Bound states of a waveguide junction with four leads

· · ↑ · · · · · · · ·
· · A B C · · · · · ·
· · · D E F G · · · ↑
H I J K L M N O P Q R
↓ · S T · U · V · · ↓

The lettered columns are 4, 5, 5, 3, 3, 4, 3, 3, 3, 5 and 4 wide, and the rows, from the top, 4, 5, 4 and 3 high. Each arrow continues its row or column to infinity. With hard walls, bound the eigenvalues λₙ of −∇² below the continuum.

Bounds are rounded outwards (lower ones down, upper ones up). Gaps and binding energies come from the printed numbers.

The leads are 4 and 5 wide, so the continuum's edge is π²/25 = 0.3947842. Hersch's method gives each shared border its own number p, and adds p∫ψ² over that border to the energy on one side and −p∫ψ² on the other, which changes nothing in total. Each piece then separates into intervals with these Robin coefficients at their ends (∞ at walls), and λ₁ is at least the lowest piece's level. The table gives each interval's two coefficients and its ground state, with rounded constants and coordinates measured within the piece, and adds up the exact levels, each rounded down.

piece | x ends: ground state | y ends: ground state | level ≥
A | (∞, −0.45): sinh(0.439x) | (∞, 0.51): sin(0.574y) | −0.193 + 0.329 = 0.136
B | (0.45, −0.1): sin(0.229x + 0.47) | (−0.12, ∞): sin(0.297(4−y)) | 0.052 + 0.087 = 0.139
C | (0.1, ∞): sin(0.580(3−x)) | (−0.47, ∞): sinh(0.444(4−y)) | 0.336 − 0.197 = 0.139
D | (∞, −0.18): sin(0.374x) | (−0.06, 0.12): sin(0.0660(5−y) + 0.50) | 0.139 + 0.004 = 0.143
E | (0.18, 0.07): cos(0.276x − 0.58) | (0.04, 0.47): sin(0.249(5−y) + 0.49) | 0.076 + 0.061 = 0.137
F | (−0.07, 0.24): sin(0.144(4−x) + 0.54) | (0.05, ∞): sin(0.343(5−y)) | 0.020 + 0.117 = 0.137
G | (−0.24, ∞): sin(0.297(3−x)) | (−0.1, ∞): sin(0.233(5−y)) | 0.088 + 0.054 = 0.142
H | (∞, −0.5): sinh(0.479x) | (0.69, ∞): sin(0.605(4−y)) | −0.230 + 0.366 = 0.136
I | (0.5, −0.69): cosh(0.690x + 0.92) | (∞, ∞): sin(πy/4) | −0.477 + 0.616 = 0.139
J | (0.69, −0.35): sinh(0.342x + 0.54) | (0.24, ∞): sin(0.504(4−y)) | −0.118 + 0.253 = 0.135
K | (0.35, −0.09): sin(0.209x + 0.54) | (0.51, 0.06): sin(0.306y + 0.54) | 0.043 + 0.093 = 0.136
L | (0.09, −0.06): cos(0.0668x − 0.93) | (∞, −0.04): sin(0.365y) | 0.004 + 0.133 = 0.137
M | (0.06, 0.29): cos(0.264x − 0.22) | (0.71, −0.05): sin(0.258y + 0.35) | 0.069 + 0.066 = 0.135
N | (−0.29, 0.52): sinh(0.246(3−x) + 0.51) | (∞, 0.1): sin(0.448y) | −0.061 + 0.200 = 0.139
O | (−0.52, 0.69): sinh(0.513(3−x) + 0.96) | (0.98, ∞): sin(0.641(4−y)) | −0.264 + 0.410 = 0.146
P | (−0.69, 0.69): exp(−0.69x) | (∞, ∞): sin(πy/4) | −0.477 + 0.616 = 0.139
Q | (−0.69, 0.36): cosh(0.690(5−x) + 0.58) | (∞, ∞): sin(πy/4) | −0.477 + 0.616 = 0.139
R | (−0.36, ∞): sinh(0.300(4−x)) | (0.69, 0.69): cos(0.481y − 0.96) | −0.091 + 0.231 = 0.140
S | (∞, −0.11): sin(0.222x) | (∞, −0.24): sin(0.297y) | 0.049 + 0.088 = 0.137
T | (0.11, ∞): sin(0.586(3−x)) | (∞, −0.51): sinh(0.443y) | 0.342 − 0.197 = 0.145
U | (∞, ∞): sin(πx/4) | (∞, −0.71): sinh(0.687y) | 0.616 − 0.473 = 0.143
V | (∞, ∞): sin(πx/3) | (∞, −0.98): sinh(0.974y) | 1.096 − 0.950 = 0.146

The leads at H and R, with p = −0.69, have π²/16 − 0.69² ≥ 0.140 and the lead at A, with p = −0.51, has π²/25 − 0.51² ≥ 0.134. So λ₁ ≥ 0.134.

Cutting off a lead 1.5 widths down with a Robin wall of coefficient κ leaves a tail that costs at least its threshold minus κ². So λₙ is at least the smaller of that and the cut region's n-th level, which finite elements bound by Lehmann–Goerisch. The same functions, with tails that decay at the rate κ, give upper bounds. Binding is the edge minus the upper bound.

n | widest lead's κ | lower | upper | binding/edge | gap/binding
1 | 0.4929 | 0.151729 | 0.151731 | 61.6% | 0.00082%
2 | 0.3416 | 0.278049 | 0.278060 | 29.6% | 0.0094%
3 | 0.2773 | 0.317817 | 0.317824 | 19.5% | 0.0091%

Neumann cuts 0.5 widths down the leads (Robin ones in narrower leads) leave level 4 at or above 0.3957, so exactly three levels lie below the edge. The maps give the trial probabilities in percent (uncertified), with the sign of ψ, or ± where both signs matter.

n = 1, with under 1% in the leads:
 ·  · <1  1  1  ·  ·  ·  ·  ·  ·
 ·  ·  ·  7 23 24  3  ·  ·  ·  ·
<1 <1  1  5 13 19  3 <1 <1 <1 <1
 ·  · <1 <1  · <1  · <1  ·  ·  ·

n = 2, with under 1% in the leads:
  ·   ·  <1  +2  +1   ·   ·   ·   ·   ·   ·
  ·   ·   ·  +8  +6 −11  −6   ·   ·   ·   ·
 <1  <1 +15 +17  +3 −13  −7  −1  <1  <1  <1
  ·   ·  +6  +3   ·  −1   ·  <1   ·   ·   ·

n = 3, with under 1% in the leads (rounding makes the sum 99%):
  ·   ·  −1  −8  −6   ·   ·   ·   ·   ·   ·
  ·   ·   · −10 −16  ±2  +1   ·   ·   ·   ·
 <1  +1 +22  +9  +1  +5  +3  <1  <1  <1  <1
  ·   · +10  +4   ·  <1   ·  <1   ·   ·   ·